Bounds from concavity in the extended Hubbard model on a chain with pentagons and four sites per cell at n = 1

Spin-½ electrons move on an infinite one-dimensional lattice with sites A, B, C and D in each cell. Each cell's bonds, with the far end's cell offset in brackets, are of three types:
  α: A–C, B–D
  β: B–C, C–B(1)
  γ: A–A(1), D–D(1)
Each site has three bonds.

  H = Σ_bonds [−t T_ij + V q_i q_j] + Σ_sites (U/2) q_i²,

with T_ij = Σ_σ (c†_iσ c_jσ + h.c.) and q_i = n_i − 1. Here t = 1, V = −0.5 and U = 16. There is n = 1 electron per site, and e is the ground-state energy per site. What do energy bounds at other values of U prove about w = ⟨∂H/∂U⟩ per site, in any ground state at U = 16?

Bounds on e and w are rounded outwards (lower ones down, upper ones up). Gaps come from the printed numbers.

Here w = 0.25⟨q_i² on A and D⟩ + 0.25⟨q_i² on B and C⟩, averaged over equivalent terms. The ground state at U = 16 is a trial state at any other U, so e(U) ≤ e(16) + (U − 16)w. A lower bound at a larger U therefore limits w from below, and one at a smaller U from above.

Lower bounds come from Anderson's argument. In a symmetry-averaged state equivalent terms have equal means, so one cell of H − μ Σ q_i has the same mean as any cluster operator h with the same total coefficient for each type of term. That mean is at least the lowest level of h over all particle numbers. The equivalent sites are A ~ D and B ~ C. The coefficients are optimized on the sites A0 C0 A1 B1, and then on A0 B0 C0 A1 B1 C1 D1 B2, there with T_ij and S_i·S_j allowed on further pairs (S_i the spin at i), in 17 s a point. Sites are named by position, so B1 is site B of cell 1. Upper bounds are from matrix-product states of bond dimension up to 56. The gap between the two is given relative to the energy that the upper bound gains over uncorrelated sites, filled at random so as to minimize just the on-site terms. These have energy 0.

At U = 16, with sites numbered from 1 as listed, the coefficients on four sites, at μ = 0, round to
  h = −2 T_12 − 2 T_24 − 2 T_13 + 15.07 q_1² + 0.93 q_3² + 15.07 q_2² + 0.93 q_4² − q_1 q_2 − q_2 q_4 − q_1 q_3.
With 0, 1, 2, … electrons the lowest levels are about 29.00, 13.67, 0.79, −0.60, −1.976, −0.60, 0.79, 13.67, 29.00. The proved minimum gives e ≥ −1.9759/4 ≥ −0.494.

At U = 32, the coefficients on four sites, at μ = 0, round to
  h = −2 T_12 − 2 T_24 − 2 T_13 + 31.41 q_1² + 0.59 q_3² + 31.41 q_2² + 0.59 q_4² − q_1 q_2 − q_2 q_4 − q_1 q_3.
The levels are about 61.00, 29.46, 0.67, −0.15, −1.037, −0.15, 0.67, 29.46, 61.00. The proved minimum gives e ≥ −1.0372/4 ≥ −0.260.

The table's other lower bounds, including all those on 8 sites, come from separate certificates that are not shown. Unless stated otherwise, what follows uses the better lower bound in each row.
U | lower bound, 4 sites | lower bound, 8 sites | upper bound | gap
0 | −2.034 | −1.646 | – | –
4 | −1.296 | −0.941 | – | –
8 | −0.869 | −0.609 | −0.379 | 61%
12 | −0.634 | −0.441 | – | –
16 | −0.494 | −0.344 | −0.201 | 71%
24 | −0.341 | −0.237 | – | –
32 | −0.260 | −0.181 | −0.103 | 76%
48 | −0.176 | −0.122 | – | –
64 | −0.133 | −0.092 | – | –

The chords from U = 16 are:
  to 0: w ≤ (−0.201 + 1.646)/16 ≤ 0.091
  to 4: w ≤ (−0.201 + 0.941)/12 ≤ 0.062
  to 8: w ≤ (−0.201 + 0.609)/8 ≤ 0.051
  to 12: w ≤ (−0.201 + 0.441)/4 ≤ 0.060
  to 24: w ≥ (−0.237 + 0.201)/8 ≥ −0.005
  to 32: w ≥ (−0.181 + 0.201)/16 ≥ 0.001
  to 48: w ≥ (−0.122 + 0.201)/32 ≥ 0.002
  to 64: w ≥ (−0.092 + 0.201)/48 ≥ 0.002
So 0.002 ≤ w ≤ 0.051, from U = 48 and 8. The trial state has 0.012 (uncertified). With four sites the range is 0.001 to 0.084. The short chord to 24 is not the best, and over so small a step the gap 0.143 amounts to 0.018 in w.

At U = 8 the best chords go to 24 and 4: w ≥ (−0.237 + 0.379)/16 ≥ 0.008 and w ≤ (−0.379 + 0.941)/4 ≤ 0.141, against 0.041 in the trial state.
At U = 32 the best chords go to 64 and 16: w ≥ (−0.092 + 0.103)/32 ≥ 0.000 and w ≤ (−0.103 + 0.344)/16 ≤ 0.016, against 0.003 in the trial state.
These two ranges overlap, so they do not prove that w changes at all. Concavity also fills in the table: e(20) is at least the average of −0.344 and −0.237, so at least −0.291, and at most −0.201 + 4 × (0.051) ≤ 0.003.